Three quarks of masses 1, 8 and 15 with a Coulomb strength of 0.6

In the 3D continuum (ħ = 1), with no exchange symmetry imposed, H = p₁²/2 + p₂²/16 + p₃²/30 + Σ (rᵢⱼ − 0.6/rᵢⱼ). Bound the lowest energy E at zero total momentum.

Final and intermediate bounds are rounded outwards (lower ones down, upper ones up), with their coefficients rounded in the safe direction. Gaps come from the printed numbers.

1. Sharing the kinetic energy. Each of these momenta is conjugate to its pair's separation, and is squared using p₁ + p₂ + p₃ = 0:
k₁₂ = 7p₁/8 − p₂/8, k₁₂² = 7p₁²/8 + p₂²/8 − 7p₃²/64
k₁₃ = 0.9p₁ − p₃/10, k₁₃² = 0.9p₁² − 0.09p₂² + p₃²/10
k₂₃ = 0.6p₂ − 0.4p₃, k₂₃² = −0.24p₁² + 0.6p₂² + 0.4p₃²
The kinetic energy is at least 0.29k₁₂² + 0.297k₁₃² + 0.0883k₂₃², term by term:
p₁²: (7/8)·0.29 + 0.9·0.297 − 0.24·0.0883 ≤ 1/2
p₂²: (1/8)·0.29 − 0.09·0.297 + 0.6·0.0883 = 1/16
p₃²: −(7/64)·0.29 + 0.1·0.297 + 0.4·0.0883 ≤ 1/30

2. The pairs. H is at least the sum of three pair Hamiltonians, each its ak² plus its potential. If φu > 0 and Q = r(h − ε)(φu)/φ ≥ 0, then h ≥ ε, by Barta's inequality. The polynomial u is the series solution of Q = 0, cut off and rounded down.
As 0.29 ≥ 1/3.45, pair 12 is at least h/3.45, with h = −∇² − 2.07/r + 3.45r.
ε = 2.19, φ = exp(−3.4r): Q = −ru″ − (2 − 6.8r)u′ + (4.73 − 13.75r + 3.45r²)u.
Then u = 1 + 2.365r + 2.253r² + 1.019r³ gives Q ≥ 0.00045r + 0.00074r² + 2.7879r³ − 6.2384r⁴ + 3.5155r⁵ ≥ 0, as 6.2384² ≤ 4·2.7879·3.5155.
As 0.297 ≥ 1/3.37, pair 13 is at least h/3.37, with h = −∇² − 2.022/r + 3.37r.
ε = 2.13, φ = exp(−2.9r): Q = −ru″ − (2 − 5.8r)u′ + (3.778 − 10.54r + 3.37r²)u.
Then u = 1 + 1.889r + 1.258r² gives Q ≥ 0.004842r + 2.8054r² − 6.8934r³ + 4.2394r⁴ ≥ 0, as 6.8934² ≤ 4·2.8054·4.2394.
As 0.0883 ≥ 1/11.4, pair 23 is at least h/11.4, with h = −∇² − 6.84/r + 11.4r.
ε = −7.31, φ = exp(−5.6r): Q = −ru″ − (2 − 11.2r)u′ + (4.36 − 24.05r + 11.4r²)u.
Then u = 1 + 2.18r + 1.64r² gives Q ≥ 0.0308r + 2.857r² − 14.59r³ + 18.69r⁴ ≥ 0, as 14.59² ≤ 4·2.857·18.69.
So E ≥ 2.19/3.45 + 2.13/3.37 − 7.31/11.4 ≥ 0.625.

3. A Gaussian. Take ψ = exp(−(2r₁₂² + 3r₁₃² + 19r₂₃²)/2), and read its coefficients as conductances, with Laplacian
L = [5, −2, −3; −2, 21, −19; −3, −19, 22].
With node 3 grounded, its inverse is [21, 2; 2, 5]/101.
The resistances Rᵢⱼ are 22 (12), 21 (13) and 5 (23), over 101. Each component of rᵢⱼ has the variance Rᵢⱼ/2, so ⟨r⟩ = 2√(R/π) and ⟨1/r⟩ = 2/√(πR), while ⟨pᵢ²⟩ = 3Lᵢᵢ/2. The kinetic energy is (3/4)(5 + 21/8 + 22/15) = 6.81875, Σ⟨1/r⟩ = 2√(101/π)·(1/√22 + 1/√21 + 1/√5) ≥ 9.9637, and Σ⟨r⟩ = 2(√22 + √21 + √5)/√(101π) ≤ 1.2923.

4. The upper bound. Stretching that state by t gives ⟨H⟩ ≤ 6.8188/t² + 1.2923t − 5.9782/t. At t = 1.5, E ≤ 0.984.

Result: 0.625 ≤ E ≤ 0.984. The gap is 11.8% of the trial state's kinetic energy, 6.81875/1.5² ≈ 3.03. Exact pair levels, which guided each ε, would give 0.700, and a basis of Gaussians gives 0.755 (both uncertified).

Second case. With no exchange symmetry imposed, H = p₁²/2 + p₂²/16 + p₃²/30 + Σ (rᵢⱼ − 1/rᵢⱼ).

1. Sharing the kinetic energy.
k₁₂ = 0.9p₁ − p₂/10, k₁₂² = 0.9p₁² + p₂²/10 − 0.09p₃²
k₁₃ = 0.93p₁ − 0.07p₃, k₁₃² = 0.93p₁² − 0.0651p₂² + 0.07p₃²
k₂₃ = 0.57p₂ − 0.43p₃, k₂₃² = −0.2451p₁² + 0.57p₂² + 0.43p₃²
The kinetic energy is at least 0.288k₁₂² + 0.283k₁₃² + 0.0914k₂₃², term by term:
p₁²: 0.9·0.288 + 0.93·0.283 − 0.2451·0.0914 ≤ 1/2
p₂²: 0.1·0.288 − 0.0651·0.283 + 0.57·0.0914 ≤ 1/16
p₃²: −0.09·0.288 + 0.07·0.283 + 0.43·0.0914 ≤ 1/30

2. The pairs.
As 0.288 ≥ 1/3.48, pair 12 is at least h/3.48, with h = −∇² − 3.48/r + 3.48r.
ε = −0.63, φ = exp(−3.3r): Q = −ru″ − (2 − 6.6r)u′ + (3.12 − 10.26r + 3.48r²)u.
Then u = 1 + 1.56r + 0.817r² gives Q ≥ 0.0012r + 0.8078r² − 2.954r³ + 2.843r⁴ ≥ 0, as 2.954² ≤ 4·0.8078·2.843.
As 0.283 ≥ 1/3.54, pair 13 is at least h/3.54, with h = −∇² − 3.54/r + 3.54r.
ε = −0.70, φ = exp(−3.4r): Q = −ru″ − (2 − 6.8r)u′ + (3.26 − 10.86r + 3.54r²)u.
Then u = 1 + 1.63r + 0.922r² gives Q ≥ 0.0058r + 1.383r² − 4.243r³ + 3.263r⁴ ≥ 0, as 4.243² ≤ 4·1.383·3.263.
As 0.0914 ≥ 1/11.0, pair 23 is at least h/11.0, with h = −∇² − 11/r + 11.0r.
ε = −27.58, φ = exp(−6.5r): Q = −ru″ − (2 − 13r)u′ + (2 − 14.67r + 11r²)u.
Then u = 1 + r gives Q ≥ 0.33r − 3.67r² + 11r³ ≥ 0, as 3.67² ≤ 4·0.33·11.
So E ≥ −0.63/3.48 − 0.70/3.54 − 27.58/11.0 ≥ −2.887.

3. A Gaussian. Take ψ = exp(−(2r₁₂² + 3r₁₃² + 26r₂₃²)/2), and read its coefficients as conductances, with Laplacian
L = [5, −2, −3; −2, 28, −26; −3, −26, 29].
With node 3 grounded, its inverse is [28, 2; 2, 5]/136.
The resistances Rᵢⱼ are 29 (12), 28 (13) and 5 (23), over 136. The kinetic energy is (3/4)(5 + 28/8 + 29/15) = 7.825, Σ⟨1/r⟩ = 2√(136/π)·(1/√29 + 1/√28 + 1/√5) ≥ 10.815, and Σ⟨r⟩ = 2(√29 + √28 + √5)/√(136π) ≤ 1.2495.

4. The upper bound. Stretching that state by t gives ⟨H⟩ ≤ 7.825/t² + 1.2495t − 10.815/t. At t = 1.23, E ≤ −2.083.

Result: −2.887 ≤ E ≤ −2.083. The gap is 15.6% of the trial state's kinetic energy, 7.825/1.23² ≈ 5.17. Exact pair levels would give −2.805, and a basis of Gaussians gives −2.686 (both uncertified).